Consistent marginals for the spin-1 XXZ bond-alternating chain with single-ion anisotropy

Each cell n ∈ ℤ has spins aₙ and bₙ of length 1 (ħ = 1), and

H = Σₙ [aˣₙbˣₙ + aʸₙbʸₙ + 3 aᶻₙbᶻₙ + 2 (bˣₙaˣₙ₊₁ + bʸₙaʸₙ₊₁) + 6 bᶻₙaᶻₙ₊₁ + 0.25 [(aᶻₙ)² + (bᶻₙ)²]].

Bound the ground-state energy per cell, e, by requiring a cluster's density matrix to look translation invariant.

Gaps and percentages come from the printed, rounded numbers, unless stated otherwise.

On the consecutive sites a₁, b₁, a₂, b₂ (written a₁…b₂), sharing each term equally among its copies gives

K = (1/2) (aˣ₁bˣ₁ + aʸ₁bʸ₁ + aˣ₂bˣ₂ + aʸ₂bʸ₂) + (3/2) (aᶻ₁bᶻ₁ + aᶻ₂bᶻ₂) + 2 (bˣ₁aˣ₂ + bʸ₁aʸ₂) + 6 bᶻ₁aᶻ₂ + (1/8) [(aᶻ₁)² + (aᶻ₂)² + (bᶻ₁)² + (bᶻ₂)²],

whose translates add up to H. The lowest sectors of K begin at −9.04173 for total Sᶻ = 0 (19 states), −7.867 for ±1 (16) and −6.706 for ±2 (10). So e ≥ −9.0418 (bounds are verified and rounded outwards). Averaged over translations, the true state has the same reduced density matrix (marginal) on a₁b₁ and a₂b₂, and minimizing ⟨K⟩ under that condition raises the bound to −8.9690. To see what matters, each row below requires one more operator to have the same mean on all its copies in the cluster. Each was picked for its gain and simplicity, from up to 13 tried at that step.

operator | copies' means in the previous optimal density matrix | e ≥ | part of the full gain so far
(aᶻₙ)² | 0.993, 0.943 | −8.9885 | 73%
aᶻₙbᶻₙ | −0.908, −0.941 | −8.9695 | 99%

The multipliers of these conditions add terms that cancel between translates. Rounded, they give the certificate

K′ = 0.5 (aˣ₁bˣ₁ + aʸ₁bʸ₁) + 0.5 (aˣ₂bˣ₂ + aʸ₂bʸ₂) + 2.88 aᶻ₁bᶻ₁ + 0.12 aᶻ₂bᶻ₂ + 2 (bˣ₁aˣ₂ + bʸ₁aʸ₂) + 6 bᶻ₁aᶻ₂ + 2.06 (aᶻ₁)² − 1.81 (aᶻ₂)² + 0.125 (bᶻ₁)² + 0.125 (bᶻ₂)².

The lowest sectors of K′ begin at −8.969 for total Sᶻ = 0, −8.9728 for ±1 and −8.695 for ±2. So e ≥ −8.9728. The last row's −8.9695 uses the multipliers before rounding, and the full −8.9690 uses all the conditions, in separate certificates.

On a₁…a₃, equal shares give −9.0111, and equal marginals on a₁b₁a₂ and a₂b₂a₃ give −8.9282.

operator | copies' means in the previous optimal density matrix | e ≥ | part of the full gain so far | lost if only this row is dropped (from unrounded values)
aᶻₙbᶻₙ | −0.953, −0.899 | −8.9734 | 45% | 3%
aˣₙbˣₙ + aʸₙbʸₙ | −0.34, −0.13 | −8.9462 | 78% | 3%
bᶻₙaᶻₙ₊₁ | −0.951, −0.958 | −8.9450 | 80% | 2%
bˣₙaˣₙ₊₁ + bʸₙaʸₙ₊₁ | −0.350, −0.393 | −8.9322 | 95% | 15%
(bₙ·aₙ₊₁)² | 2.453, 2.411 | −8.9303 | 97% | 3%
(aᶻₙ)² | 0.978, 0.962, 0.962 | −8.9293 | 99% | 1%

Rounded, the multipliers of these conditions give

K″ = 0.4 (aˣ₁bˣ₁ + aʸ₁bʸ₁) + 0.6 (aˣ₂bˣ₂ + aʸ₂bʸ₂) + 0.4 aᶻ₁bᶻ₁ + 2.6 aᶻ₂bᶻ₂ + 1.65 (bˣ₁aˣ₂ + bʸ₁aʸ₂) + 0.35 (bˣ₂aˣ₃ + bʸ₂aʸ₃) + 5.7 bᶻ₁aᶻ₂ + 0.3 bᶻ₂aᶻ₃ + 0.35 (aᶻ₁)² − 0.35 (aᶻ₂)² + 0.25 (aᶻ₃)² + 0.125 (bᶻ₁)² + 0.125 (bᶻ₂)² + 0.1 (b₁·a₂)² − 0.1 (b₂·a₃)².

The lowest sectors of K″ begin at −8.919 for total Sᶻ = 0, −8.92991 for ±1 and −8.107 for ±2. So e ≥ −8.9300. The last row's −8.9293 uses the multipliers before rounding, and the full −8.9282 uses all the conditions, in separate certificates.

Matrix-product states of bond dimension χ give e ≤ −8.912 (χ = 2), −8.9231 (χ = 4) and −8.9232 (χ = 8 to 32). The best product state found has −8.5000, so the correlation energy is about 0.4232. The table's three lower bounds impose no condition, equal means for the terms of H, and equal marginals. The gap from the third to −8.9232 is given relative to the correlation energy.

best cluster tried of each length | states | no condition | terms of H | marginals | gap | time
a₁b₁a₂ | 27 | −9.097 | −9.042 | −9.042 | 28% | 0.05 s
a₁…b₂ | 81 | −9.0418 | −8.9690 | −8.9690 | 11% | 0.08 s
a₁…a₃ | 243 | −9.0111 | −8.9295 | −8.9282 | 1.2% | 0.3 s
a₁…b₃ | 729 | −8.999 | −8.9273 | −8.9269 | 0.87% | 1 s

Hence −8.9269 ≤ e ≤ −8.9232. The lower bound comes from the marginals on a₁…b₃, by a separate certificate that is not printed. On a₁…b₃, operators outside H close 10% of the gap left at −8.9273.

uncertified mean | optimum on 4 spins | on 6 | trial state
aˣₙbˣₙ + aʸₙbʸₙ | −0.193 | −0.150 | −0.145
aᶻₙbᶻₙ | −0.912 | −0.928 | −0.931
bˣₙaˣₙ₊₁ + bʸₙaʸₙ₊₁ | −0.421 | −0.365 | −0.357
bᶻₙaᶻₙ₊₁ | −0.946 | −0.957 | −0.959
(aᶻₙ)² | 0.954 | 0.963 | 0.964
(bᶻₙ)² | 0.954 | 0.963 | 0.964

The optimum has entropy under 0.01 bits on a₁…b₂ but 1.49 on a₁b₁, a drop that no translation-invariant state can have. On a₁…b₃ the drop is 1.4 bits.

With coefficient g on O = (aᶻₙ)² + (bᶻₙ)², equal marginals within a₁…b₃ and freshly optimized trial states with χ ≤ 16 give:

g | e ≥ | e ≤ | product state | gap | ⟨O⟩ at the optimum | in the trial state
0.125 | −9.1678 | −9.1644 | −8.7500 | 0.82% | 1.929 | 1.931
0.25 | −8.9269 | −8.9232 | −8.5000 | 0.87% | 1.926 | 1.928
0.375 | −8.6864 | −8.6824 | −8.2500 | 0.93% | 1.922 | 1.925
0.5 | −8.4464 | −8.4419 | −8.0000 | 1.0% | 1.918 | 1.922
0.75 | −7.9678 | −7.9624 | −7.5000 | 1.2% | 1.910 | 1.914